Three charges in a plane, odd under reflection: a lower bound from the local energy, built term by term

Particles 1, 2 and 3 move in the xy plane with masses 1, 1 and 0.5 and charges −1, −1 and 4, and their centre of mass is at rest. The distances of 1 and 2 from 3 are a and b, and from each other u. Throughout, ∇² stands for Σ∇ᵢ²/mᵢ and ∇f·∇g for Σ∇ᵢf·∇ᵢg/mᵢ, summed over the moving particles. E is the lowest level with orbital angular momentum 0 whose spatial wave function is odd under y → −y. In units with ħ = 1, in which the Coulomb energy of unit charges at unit distance is 1,
  H = −∇²/2 + V, with V = −4/a − 4/b + 1/u.
A large variational calculation gives E ≈ −2.17174 (computed), and the continuum for this symmetry starts at −32/27 (the symmetry rules out s orbitals). The task is to prove a lower bound without a basis set.

The configurations are |a − b| ≤ u ≤ a + b. The cosines of the triangle's angles at 1, 2 and 3 are c₁ = (a² + u² − b²)/(2au), c₂ = (b² + u² − a²)/(2bu) and c = (a² + b² − u²)/(2ab). The Cartesian coordinates x₁, y₁, x₂, y₂ are measured from 3. The lowest state is unique and has no nodes beyond those that its symmetry forces, so it is χ times a function of a, b and u that is symmetric in a and b, where χ = x₁y₂ − y₁x₂. As ∇²χ = 0, ∇²(χf) = χΔf, where Δf = ∇²f + 2∇χ·∇f/χ. Then
  |∇a|² = 3, |∇b|² = 3, |∇u|² = 2, ∇a·∇b = 2c, ∇a·∇u = c₁, ∇b·∇u = c₂, Δa = 9/a, Δb = 9/b, Δu = 6/u.

The local energy of φ = χ exp(−S) is
  W = Hφ/φ = V + ΔS/2 − |∇S|²/2.
For any state ψ of this form, integration by parts gives ⟨ψ|H − W|ψ⟩ = ∫|∇ψ − ψ∇φ/φ|²/2 ≥ 0, so E ≥ inf W (Barta's inequality). Here S must be finite inside the region. It may have cusps, but no kink across a surface, which would add a delta function to W. W is concave in the coefficients of S, so optimizing them is a convex problem with one constraint for each configuration, and only a few constraints are active. Adding a multiple of f to S changes W at the rate Δf/2 − ∇S·∇f. It can raise the best bound by at most its coefficient times the sum of these rates, weighted by the active constraints' Lagrange multipliers. Limits are for ε → 0⁺. Where W diverges, the constraint is that its leading coefficient is not negative, and the rates are those of that coefficient. The rates use the printed coefficients. Multipliers and optimized values are only computed. The multipliers add up to 1, apart from those where W diverges, and negligible ones are left out. “Proved” means that W ≥ the bound, with its denominators cleared, was verified rigorously for all configurations by Bernstein subdivision. Proved bounds are rounded down, and the gaps and their percentages come from the bounds and E as printed.

Start with S = α(a + b) + βu, for which
  W = (9α − 8)/(2a) + (9α − 8)/(2b) + (3β + 1)/u − 3α² − β² − 2α²c − αβc₁ − αβc₂.
With β = 0 and α = 0.89, E ≥ −3.97 is proved, which leaves a gap of 1.8 to the computed E.
At the optimum, the active constraints are:
  (1) a = 1/ε + 2, b = 2, u = 1/ε (particle 1 far away, in line on the same side of 3): W → −5α² − β² + 9α/4 − 2, multiplier 1
  (2) a = 2 + ε, b = ε, u = 2 (particle 2 at 3, in line on the same side of 3): εW → 9α/2 − 4, multiplier 1.5
Constraint (1) lies on a = 1/ε + b, u = 1/ε, where
  W → (9α − 8)/(2b) − 3(5α/3 + β/3)²/2 − 5(α − β)²/6.

Each new term comes from a scan of simple ones, with constants sized from the variational wave function. Every candidate in turn is added, with all the coefficients roughly optimized, and one is picked by how much of the gap it closes, with a penalty for a long Δf. The other candidates shown are sampled afterwards, favouring those that gain, but leaving out any that beat it or nearly tie. Pairs of the candidates shown are tried too, though some may be skipped. A pair is kept only if it looks clearly better than those tried that include the term picked and have no tiny coefficient. The search also tries dropping a term that it added earlier, or changing any constant in it. These tries are reported only when they are adopted.

Round 1. About 120 candidates are tried for a term γf, including these:
  f = b(a − u)/(20 + a + u) + a(b − u)/(20 + b + u).
  f = ln(5 + a) + ln(5 + b), Δf = 9/(a(5 + a)) − 3/(5 + a)² + 9/(b(5 + b)) − 3/(5 + b)².
  f = ab/(a + b + u), Δf = 9a/(b(a + b + u)) + 9b/(a(a + b + u)) + 4c/(a + b + u) − a(15 + 4c + 2c₂)/(a + b + u)² − 6ab/(u(a + b + u)²) − b(15 + 4c + 2c₁)/(a + b + u)² + 4ab(4 + 2c + c₁ + c₂)/(a + b + u)³.
  f = b/(2 + a + u) + a/(2 + b + u).
  f = ln(1 + a) + ln(1 + b), Δf = 9/(a(1 + a)) − 3/(1 + a)² + 9/(b(1 + b)) − 3/(1 + b)².
  f = ab/(2 + a + b), Δf = 9a/(b(2 + a + b)) + 9b/(a(2 + a + b)) + 4c/(2 + a + b) − a(15 + 4c)/(2 + a + b)² − b(15 + 4c)/(2 + a + b)² + 4ab(3 + 2c)/(2 + a + b)³.
The rates are left out, because not all their weighted sums are reliable.
With all the coefficients optimized again:
  f | best γ | bound
  b(a − u)/(20 + a + u) + a(b − u)/(20 + b + u) | no gain (meaning under about 1% of what is left to gain)
  ln(5 + a) + ln(5 + b) | 6.3 | −2.64
  ab/(a + b + u) | 0.33 | −3.42
  b/(2 + a + u) + a/(2 + b + u) | no gain
  ln(1 + a) + ln(1 + b) | 1.1 | −2.74
  ab/(2 + a + b) | no gain
Keep ln(5 + a) + ln(5 + b), so that S = α(a + b) + βu + γ(ln(5 + a) + ln(5 + b)).
With γ = 6, β = 0.5 and α = −0.16, E ≥ −2.65 is proved, which leaves a gap of 0.48.
At the optimum, the active constraint is:
  (1) a = 2.8, b = 0.94, u = 2.36 (53° apart as seen from 3): multiplier 1

Round 2. About 110 candidates are tried for a term δf, including these:
  f = (a − b)²/(3 + u)², Δf = 18(a − b)/(a(3 + u)²) − 18(a − b)/(b(3 + u)²) + 4(3 − 2c)/(3 + u)² − 12(a − b)²/(u(3 + u)³) + 8(a − b)(c₂ − c₁)/(3 + u)³ + 12(a − b)²/(3 + u)⁴.
  f = u²/(5 + a + b), Δf = 16/(5 + a + b) − 9u²/(a(5 + a + b)²) − 9u²/(b(5 + a + b)²) − 4u(c₁ + c₂)/(5 + a + b)² + 4u²(3 + 2c)/(5 + a + b)³.
  f = u²/(2 + a + b), Δf = 16/(2 + a + b) − 9u²/(a(2 + a + b)²) − 9u²/(b(2 + a + b)²) − 4u(c₁ + c₂)/(2 + a + b)² + 4u²(3 + 2c)/(2 + a + b)³.
  f = ab/(a + b + u).
  f = ln(2 + a²) + ln(2 + b²), Δf = 24/(2 + a²) − 12a²/(2 + a²)² + 24/(2 + b²) − 12b²/(2 + b²)².
With all the coefficients optimized again:
  f | rate at (1) | best δ | bound
  (a − b)²/(3 + u)² | −0.35 | −0.55 | −2.48
  u²/(5 + a + b) | 0.24 | 0.042 | −2.64
  u²/(2 + a + b) | 0.48 | 0.068 | −2.62
  ab/(a + b + u) | 0.42 | 0.64 | −2.41
  ln(2 + a²) + ln(2 + b²) | 0.33 | 0.12 | −2.61
Keep ab/(a + b + u), so that S = α(a + b) + βu + γ(ln(5 + a) + ln(5 + b)) + δab/(a + b + u).
With δ = 0.6, γ = 2, β = 0.47 and α = 0.291, E ≥ −2.42 is proved, which leaves a gap of 0.25.
At the optimum, the active constraints are:
  (1) a = 2.66, b = 1.27, u = 2.38 (63° apart as seen from 3): multiplier 0.996
  (2) a = 0.05, b = 0.05, u = 0.1 (in line on opposite sides of 3): multiplier 0.004
Constraint (2) lies on a = 0.5u, b = 0.5u, where
  W = (288α + 48β + 31δ − 240)/(16u) + 18γ/(u(5 + 0.5u)) − 3γ/(5 + 0.5u)² − 3(α/3 + β/3 + δ/24 + γ/(3(5 + 0.5u)))²/2 − 5(α + β + δ/8 + γ/(5 + 0.5u))²/6.

Round 3. About 110 candidates are tried for a term ηf, including these:
  f = au/(5 + a + u)² + bu/(5 + b + u)².
  f = 1/(2 + a + u) + 1/(2 + b + u), Δf = −9/(a(2 + a + u)²) − 6/(u(2 + a + u)²) + 2(5 + 2c₁)/(2 + a + u)³ − 9/(b(2 + b + u)²) − 6/(u(2 + b + u)²) + 2(5 + 2c₂)/(2 + b + u)³.
  f = ln(30 + u²), Δf = 16/(30 + u²) − 8u²/(30 + u²)².
  f = (b − u)²/(5 + a)² + (a − u)²/(5 + b)².
With all the coefficients optimized again:
  f | rates at (1), (2) | weighted sum | best η | bound
  au/(5 + a + u)² + bu/(5 + b + u)² | −0.039, 0.82 | −0.036 | −7.3 | −2.288
  1/(2 + a + u) + 1/(2 + b + u) | 0.064, −49 | −0.13 | −0.12 | −2.405
  ln(30 + u²) | 0.018, 0.25 | 0.019 | 2.8 | −2.352
  (b − u)²/(5 + a)² + (a − u)²/(5 + b)² | 0.13, −0.26 | 0.13 | 0.58 | −2.374
Keep au/(5 + a + u)² + bu/(5 + b + u)², so that S = α(a + b) + βu + γ(ln(5 + a) + ln(5 + b)) + δab/(a + b + u) + η(au/(5 + a + u)² + bu/(5 + b + u)²).
With η = −7.3, δ = 0.82, γ = 3.3, β = 0.61 and α = 0.19, E ≥ −2.292 is proved, which leaves a gap of 0.12.
At the optimum, the active constraints are:
  (1) a = 1.96, b = 1.96, u = 2.08 (64° apart as seen from 3): multiplier 0.8
  (2) a = 5.6, b = 0.53, u = 5.14 (28° apart as seen from 3): multiplier 0.11
  (3) a = 0.75, b = 0.75, u = 1.5 (in line on opposite sides of 3): multiplier 0.09
  (4) a = 5 + ε, b = 5, u = ε (particles 1 and 2 together): εW → 3β − 3δ/4 + 3η/10 + 1, multiplier 0.022

Round 4. About 100 candidates are tried for a term ζf, including these:
  f = b(a − u)/(5 + a + u) + a(b − u)/(5 + b + u).
  f = b²/(5 + a + u) + a²/(5 + b + u).
  f = u²/(2 + a + b + u), Δf = 16/(2 + a + b + u) − 9u²/(a(2 + a + b + u)²) − 9u²/(b(2 + a + b + u)²) − 2u(7 + 2c₁ + 2c₂)/(2 + a + b + u)² + 4u²(4 + 2c + c₁ + c₂)/(2 + a + b + u)³.
  f = (b − u)²/(5 + a) + (a − u)²/(5 + b).
  f = au/(5 + a + u) + bu/(5 + b + u).
  f = (a − b)²/(2 + a + b)³, Δf = 18(a − b)/(a(2 + a + b)³) − 18(a − b)/(b(2 + a + b)³) + 4(3 − 2c)/(2 + a + b)³ − 27(a − b)²/(a(2 + a + b)⁴) − 27(a − b)²/(b(2 + a + b)⁴) + 24(3 + 2c)(a − b)²/(2 + a + b)⁵.
  f = b/(20 + a + u) + a/(20 + b + u).
With all the coefficients optimized again:
  f | rates at (1), (2), (3), (4) | weighted sum | best ζ | bound
  b(a − u)/(5 + a + u) + a(b − u)/(5 + b + u) | −0.28, 5.6, −0.73, −4.5 | 0.23 | 0.067 | −2.276
  b²/(5 + a + u) + a²/(5 + b + u) | 0.017, −3.6, 2.8, −1.5 | −0.16 | −0.031 | −2.285
  u²/(2 + a + b + u) | 0.25, −0.39, −0.99, 0 | 0.068 | 0.51 | −2.268
  (b − u)²/(5 + a) + (a − u)²/(5 + b) | 1.2, −3.7, −2.1, −6 | 0.23 | 0.049 | −2.279
  au/(5 + a + u) + bu/(5 + b + u) | −0.39, 1.7, 1.7, 3 | 0.094 | 0.080 | −2.283
  (a − b)²/(2 + a + b)³ | 0.020, −0.16, 0.23, 0 | 0.019 | 0.16 | −2.285
  b/(20 + a + u) + a/(20 + b + u) | −0.060, 0.026, 0.42, −0.048 | −0.0084 | −4.6 | −2.265
Some of their pairs, including the one that looked best, as ζf + κg:
  f | g | best ζ, κ | bound
  u²/(2 + a + b + u) | au/(5 + a + u) + bu/(5 + b + u) | 0.88, 0.23 | −2.246
  b(a − u)/(5 + a + u) + a(b − u)/(5 + b + u) | (b − u)²/(5 + a) + (a − u)²/(5 + b) | 0.042, 0.029 | −2.275
  b(a − u)/(5 + a + u) + a(b − u)/(5 + b + u) | b/(20 + a + u) + a/(20 + b + u) | 0.038, −4.7 | −2.260
  u²/(2 + a + b + u) | (b − u)²/(5 + a) + (a − u)²/(5 + b) | 1.2, −0.11 | −2.252
Keep u²/(2 + a + b + u) and au/(5 + a + u) + bu/(5 + b + u), so that S = α(a + b) + βu + γ(ln(5 + a) + ln(5 + b)) + δab/(a + b + u) + η(au/(5 + a + u)² + bu/(5 + b + u)²) + ζu²/(2 + a + b + u) + κ(au/(5 + a + u) + bu/(5 + b + u)).
With κ = 0.2, ζ = 0.8, η = −3.3, δ = 0.64, γ = 2.6, β = 0.01 and α = 0.276, E ≥ −2.25 is proved, which leaves a gap of 0.078.
At the optimum, the active constraints are:
  (1) a = 3.23, b = 1.35, u = 2.41 (42° apart as seen from 3): multiplier 0.76
  (2) a = 0.9, b = 0.9, u = 1.8 (in line on opposite sides of 3): multiplier 0.13
  (3) a = 1/ε + 2, b = 2, u = 1/ε + 4 (particle 1 far away, in line on opposite sides of 3): multiplier 0.06
  (4) a = 4.15, b = 0.55, u = 4.7 (in line on opposite sides of 3): multiplier 0.05
Constraint (3) lies on a = 1/ε + 0.5ℓ, b = 0.5ℓ, u = 1/ε + ℓ for some ℓ, where
  W → (36α + 18δ − 9ζ + 36κ − 32)/(4ℓ) + 9γ/(ℓ(5 + 0.5ℓ)) − 3γ/(2(5 + 0.5ℓ)²) − 3(α/3 + β/3 − δ/3 + ζ/6 − κ/3 − 2γ/(3(5 + 0.5ℓ)))²/2 − 5(α + β + 0.5δ + 0.5ζ + 1.25κ + γ/(5 + 0.5ℓ))²/6.

Round 5. About 50 candidates are tried for a term νf, including these:
  f = (a − b)²/(10 + u)², Δf = 18(a − b)/(a(10 + u)²) − 18(a − b)/(b(10 + u)²) + 4(3 − 2c)/(10 + u)² − 12(a − b)²/(u(10 + u)³) + 8(a − b)(c₂ − c₁)/(10 + u)³ + 12(a − b)²/(10 + u)⁴.
  f = ln(10 + a − b + u) + ln(10 − a + b + u).
  f = u², Δf = 16. It makes ε²W → −4ν² at a = 1/ε + 2, b = 2, u = 1/ε, so ν = 0.
  f = (a − b)²/(1 + u)², Δf = 18(a − b)/(a(1 + u)²) − 18(a − b)/(b(1 + u)²) + 4(3 − 2c)/(1 + u)² − 12(a − b)²/(u(1 + u)³) + 8(a − b)(c₂ − c₁)/(1 + u)³ + 12(a − b)²/(1 + u)⁴.
  f = ln(30 + a² + b²), Δf = 4(360 + 7a² + 7b² + 2u²)/(30 + a² + b²)².
With all the coefficients optimized again:
  f | rates at (1), (2), (3), (4) | weighted sum | best ν | bound
  (a − b)²/(10 + u)² | −0.035, 0.072, 0, −0.11 | −0.023 | −1.8 | −2.222
  ln(10 + a − b + u) + ln(10 − a + b + u) | 0.089, −0.18, −0.34, −0.13 | 0.017 | 1.0 | −2.238
  (a − b)²/(1 + u)² | −0.56, 1.3, 0, −0.54 | −0.28 | −0.058 | −2.236
  ln(30 + a² + b²) | −0.21, 0.63, 0, 0.37 | −0.059 | −0.54 | −2.228
Keep (a − b)²/(10 + u)², so that S = α(a + b) + βu + γ(ln(5 + a) + ln(5 + b)) + δab/(a + b + u) + η(au/(5 + a + u)² + bu/(5 + b + u)²) + ζu²/(2 + a + b + u) + κ(au/(5 + a + u) + bu/(5 + b + u)) + ν(a − b)²/(10 + u)².
With ν = −2, κ = 0.38, ζ = 0.9, η = −4, δ = 0.37, γ = 2.3, β = −0.123 and α = 0.358, E ≥ −2.224 is proved, which leaves a gap of 0.052.

So far, S = 0.358(a + b) − 0.123u + 2.3(ln(5 + a) + ln(5 + b)) + 0.37ab/(a + b + u) − 4(au/(5 + a + u)² + bu/(5 + b + u)²) + 0.9u²/(2 + a + b + u) + 0.38(au/(5 + a + u) + bu/(5 + b + u)) − 2(a − b)²/(10 + u)²
gives E ≥ −2.224. The gap is 2.9% of the first one, and 5.3% of the binding energy. Optimized, all the terms give −2.222, and leaving out one that was added earlier would give:
  without ln(5 + a) + ln(5 + b): −3.14
  without ab/(a + b + u): −2.258
  without au/(5 + a + u)² + bu/(5 + b + u)²: −2.290
  without u²/(2 + a + b + u): −2.270
  without au/(5 + a + u) + bu/(5 + b + u): −2.259

The search went further. Those steps are left out, as each gained little or was not proved, but they did lead to a better bound. The best one proved is E ≥ −2.22, which leaves a gap of 0.048, and comes from
  S = 0.411(a + b) − 0.181u + 2.1(ln(5 + a) + ln(5 + b)) + 0.37ab/(a + b + u) − 3.7(au/(5 + a + u)² + bu/(5 + b + u)²) + 0.97u²/(2 + a + b + u) + 0.4(au/(5 + a + u) + bu/(5 + b + u)) − 0.6(a − b)²/(10 + u)² − 0.8(b²/(5 + a + u)² + a²/(5 + b + u)²).